The scattering parameter of the potential r²e^(−r) in the p wave, bounded by its Born series

In the continuum in three dimensions, H = −∇² + g v(r) (ħ = 1, mass ½), with v(r) = r²e^(−r). At zero energy and ℓ = 1 the radial function R approaches r − a/r². How tightly do N Born terms confine a at g = −0.57 and g = 3, and what changes with ℓ = 2?

Bounds are rounded outwards (lower ones down, upper ones up), as is the limit on the eigenvalues x, but coefficients in formulas go to the nearest. Percentages, except shares of μ, come from the printed numbers.

In the Born series a = m₀g − m₁g² + m₂g³ − …, each order inserts v and the zero-energy Green function min(r, s)/(3 max(r, s)²) once more. Piecewise Taylor polynomials enclose these nested integrals in 0.4 s:

m₀ = ∫ r⁴ v dr/3 = 240
m₁ ≈ 165.0000, m₂ ≈ 156.3146, m₃ ≈ 158.6033, m₄ ≈ 163.9941, m₅ ≈ 170.5416, m₆ ≈ 177.6719

These are moments of a positive measure μ on the eigenvalues x of the Birman–Schwinger kernel K = √v (−∇²)⁻¹ √v, and a = ∫ g dμ/(1 + gx). Here Tr K = 2 and Tr K² ≈ 1.2500, which exceeds each x², so 0 < x < 1/0.89. For g > −0.89, Jensen's inequality for dμ shows that 240.000g/(1 + 0.687500g) is below a for repulsion and above it for attraction. For x dμ it gives a ≤ 240.000g − 165.000g²/(1 + 0.947361g). For (1 − 0.89x)dμ, whose mean is (m₁ − 0.89m₂)/(m₀ − 0.89m₁) ≈ 0.277832, it gives a ≥ 123.750g/(1 + 0.277832g) + 116.250g/(1 + 100g/89). With m₀m₂ − m₁² ≈ 10291, m₀m₃ − m₁m₂ ≈ 12273 and m₁m₃ − m₂² ≈ 1735.3, the two-point Gauss rule sharpens the first formula to (240.000g + 121.234g²)/(1 + 1.19264g + 0.168630g²). Decimals are shown rounded, while these formulas, the Born sums and the bounds use unrounded ones. The tables use such rules for N moments, fixing nodes at the ends of the range as needed (Radau, Lobatto), and gaps are relative to a as found by direct integration.

At g = −0.57 the sector has no bound state, since 0.57 < 0.89:
N | Born sum | lower | upper | gap
1 | −136.8 | −381 | −136 | 94%
2 | −190.4 | −286 | −224 | 24%
3 | −219.4 | −268.2 | −253.3 | 5.7%
4 | −236.1 | −263.5 | −259.77 | 1.4%
5 | −246.0 | −261.00 | −260.331 | 0.26%
6 | −251.8 | −260.438 | −260.3740 | 0.025%
7 | −255.3 | −260.3787 | −260.375779 | 0.0011%
Direct integration (uncertified) gives −260.375850, so the four-term sum misses by 9.3% and the Gauss rule by 0.23%.

At g = 3 the series diverges, its radius being below m₀/m₁ ≈ 1.455:
N | Born sum | lower | upper | gap
1 | 720.0 | 164 | 720 | 184%
2 | −765.0 | 235 | 381 | 48%
3 | 3455 | 282 | 334 | 17%
4 | −9391 | 297.1 | 316 | 6.3%
5 | 30460 | 299.1 | 303.6 | 1.5%
6 | −93870 | 302.13 | 303.13 | 0.33%
7 | 294700 | 302.18 | 302.318 | 0.046%
Direct integration (uncertified) gives 302.293, so the upper bound has 73% of the slack at N = 4.

With ℓ = 2, R approaches r² − a/r³:
m₀ = ∫ r⁶ v dr/5 = 8064
m₁ ≈ 1412.775, m₂ ≈ 496.9448, m₃ ≈ 210.1446
Now Tr K = 6/5 = 1.2 and Tr K² ≈ 0.29445, so 0 < x < 1/1.84. For g > −1.84, 6566.48g/(1 + 0.0912063g) + 1497.52g/(1 + 25g/46) ≤ a ≤ 8064.00g − 1412.78g²/(1 + 0.351751g). At g = −0.57 that is −5184.9 ≤ a ≤ −5170.6, around the integrated −5177.46, a gap of 0.28% instead of 5.7%. The Gauss rule (8064.00g + 2566.38g²)/(1 + 0.493447g + 0.0248246g²) gives a ≤ −5177.02. Numerically, the largest x is 1/2.121 instead of 1/0.9590, and its share of μ 23% instead of 58%.